Nine spin-polarized electrons on Haldane's sphere at 2l = 17 with V₁ and V₃ repulsion

N = 9 spin-polarized electrons share the 18 orbitals of one Landau level on a sphere, a finite shell with l = 17/2. That is one flux quantum above the value 2l = 2 N − 2 of the composite-fermion liquid ν = 1/2 state. With n_m the number of pairs of angular momentum 2l − m (m odd), and Haldane's pseudopotentials V_m as coefficients,
H = n₁ + 0.25 n₃.
Bound the ground-state energy E.

Bounds are rounded outwards (lower ones down, upper ones up), and the certificate's constant down. Gaps come from the printed numbers.

The 9 numbers n_m ≥ 0 sum to 36. Spread evenly over the pair states they give 9.47, the mean energy of all 48,620 states. The occupations 011110000001111100 of the L_z orbitals give E ≤ 7.19. An unrestricted determinant (90 ms) gives E ≤ 7.02. The best vector in 1,667 occupation states (50 ms) gives E ≤ 6.14. Gaps to the best upper bound are given as shares of the 3.33 gained below that mean.

Minimizing ⟨H⟩ over mean n_m, under conditions that every state obeys, bounds E from below. The rank-k density multipole has the square G_k = 9 + 2 Σ R_k(m) n_m ≥ 0, where the 6j symbol in R_k(m) = 18(−1)^m{17/2 17/2 17−m; 17/2 17/2 k} makes it a polynomial in x = (17 − m)(18 − m)/161.5 − 1: R₁ = x, R₂ = (969 x² + 6 x − 323)/640.
The G_k with k ≤ 1 leave the bound at the trivial 0.
With G₁ and G₂ alone, the minimum 3.23 has n₃ ≈ 12.95, n₅ ≈ 15.18 and n₁₇ ≈ 7.87, where R₂ ≈ −0.365, −0.503, 1.000 and G₁ = G₂ = 0. Dually, with rounded multipliers, every V_m ≥ 0.2112 + 0.5910 R₁ + 0.3798 R₂, and Σ R_k n_m ≥ −4.5, so E ≥ 36·0.2112 − 4.5·0.9708 ≥ 3.23.
With G₁, …, G₃ alone, the minimum 5.01 has n₁ ≈ 1.35, n₃ ≈ 14.65, n₅ ≈ 7.04 and n₁₁ ≈ 12.95, where R₃ ≈ −0.211, −0.402, 0.036, 0.110 and G₁ = G₂ = G₃ = 0. Dually, again with rounded multipliers, every V_m ≥ 0.3576 + 0.8114 R₁ + 0.6746 R₂ + 0.2606 R₃, so E ≥ 36·0.3576 − 4.5·1.7466 ≥ 5.01.
With G₁, …, G₁₀ alone, the minimum 5.03 has n₁ ≈ 2.22, n₃ ≈ 11.26, n₅ ≈ 10.76, n₉ ≈ 0.0364, n₁₁ ≈ 9.17 and n₁₃ ≈ 2.55, where R₉ ≈ −0.050, −0.352, 0.197, 0.300, −0.327, 0.175 and G₁ = G₂ = G₃ = G₆ = G₉ = 0.
Each row gives the bound, and the multipole that its minimum violates most, both from unrounded n_m.
conditions | E ≥ | gap | worst multipole | time
G_k, k ≤ 1 | 0.00 | 184% | G₂ = −24 | <1 ms
G_k, k ≤ 2 | 3.23 | 87% | G₁₁ = −20 | <1 ms
G_k, k ≤ 3 | 5.01 | 34% | G₉ = −7.1 | <1 ms
G_k, k ≤ 4 | 5.01 | 34% | G₉ = −7.1 | <1 ms
G_k, k ≤ 5 | 5.01 | 34% | G₉ = −7.1 | <1 ms
G_k, k ≤ 6 | 5.01 | 34% | G₉ = −7.1 | <1 ms
G_k, k ≤ 8 | 5.01 | 34% | G₉ = −7.1 | 1 ms
G_k, k ≤ 10 | 5.03 | 33% | G₁₂ = −2.2 | 1 ms
G_k, k ≤ 12 | 5.05 | 33% | all ≥ 0 | 1 ms

A rounded certificate for the full linear program subtracts
0.404 G₁ + 0.336 G₂ + 0.134 G₃ + 0.001 G₁₁ + 0.009 G₁₂
from H, leaving the constant −7.9560 and pair energies ≥ 0.3608. So E ≥ 36·0.3608 − 7.9560 ≥ 5.03. The best trial state's excess of 1.11 over that sits, by unrounded values, in G₃ (38%), G₂ (30%), G₁ (11%), n₇ (11%), G₁₂ (4%) and n₁₅ (3%), with the other 3% in smaller terms. The unrounded certificate, which isn't printed, proves the stronger 5.05.

For cubic O, O†O + OO† has no three-body part, so it constrains the n_m too. Its positivity for O = a†a†a† (T1: 21 blocks up to 3×3, 20 ms) gives 5.71 (gap 13%). Adding O = a†a†a (T2: 25 blocks up to 9×9, 60 ms) gives 5.88 (gap 7.8%). In all, 5.88 ≤ E ≤ 6.14, with the lower bound from the run with T2, whose own certificate isn't printed.

The mean n_m at each optimum, and the structure factor from all the unrounded n_m (uncertified):
m | x | spread evenly | linear program | + T1, T2 | best trial
1 | 0.68 | 7.76 | 2.20 | 2.87 | 3.39
3 | 0.30 | 6.82 | 11.43 | 12.07 | 10.98
5 | −0.03 | 5.88 | 10.40 | 5.65 | 5.97
7 | −0.32 | 4.94 | 0 | 2.91 | 3.84
9 | −0.55 | 4.00 | 1.09 | 4.34 | 4.28
11 | −0.74 | 3.06 | 7.75 | 4.74 | 3.99
13 | −0.88 | 2.12 | 3.13 | 2.72 | 2.47
15 | −0.96 | 1.18 | 0 | 0.68 | 0.95
17 | −1.00 | 0.24 | 0 | 0.02 | 0.13
G_k/9 for k = 1, …, 12, linear program: 0, 0, 0, 1.04, 2.51, 0.13, 0.66, 1.07, 0.17, 0.21, 0, 0.
+ T1, T2: 0.00, 0.12, 0.27, 0.71, 1.90, 1.00, 0.64, 0.38, 0.21, 0.20, 0.32, 0.52.
Best trial: 0.03, 0.11, 0.35, 0.82, 1.55, 0.99, 0.64, 0.41, 0.29, 0.28, 0.37, 0.50.

With the same H and other fluxes:
2l | E ≥ | E ≤
15 | 7.41 | 7.78
16 | 6.64 | 6.76
17 | 5.88 | 6.14
18 | 5.15 | 5.44
The cusp E(16) + E(18) − 2E(17) lies between −0.49 and 0.44, which leaves its sign open.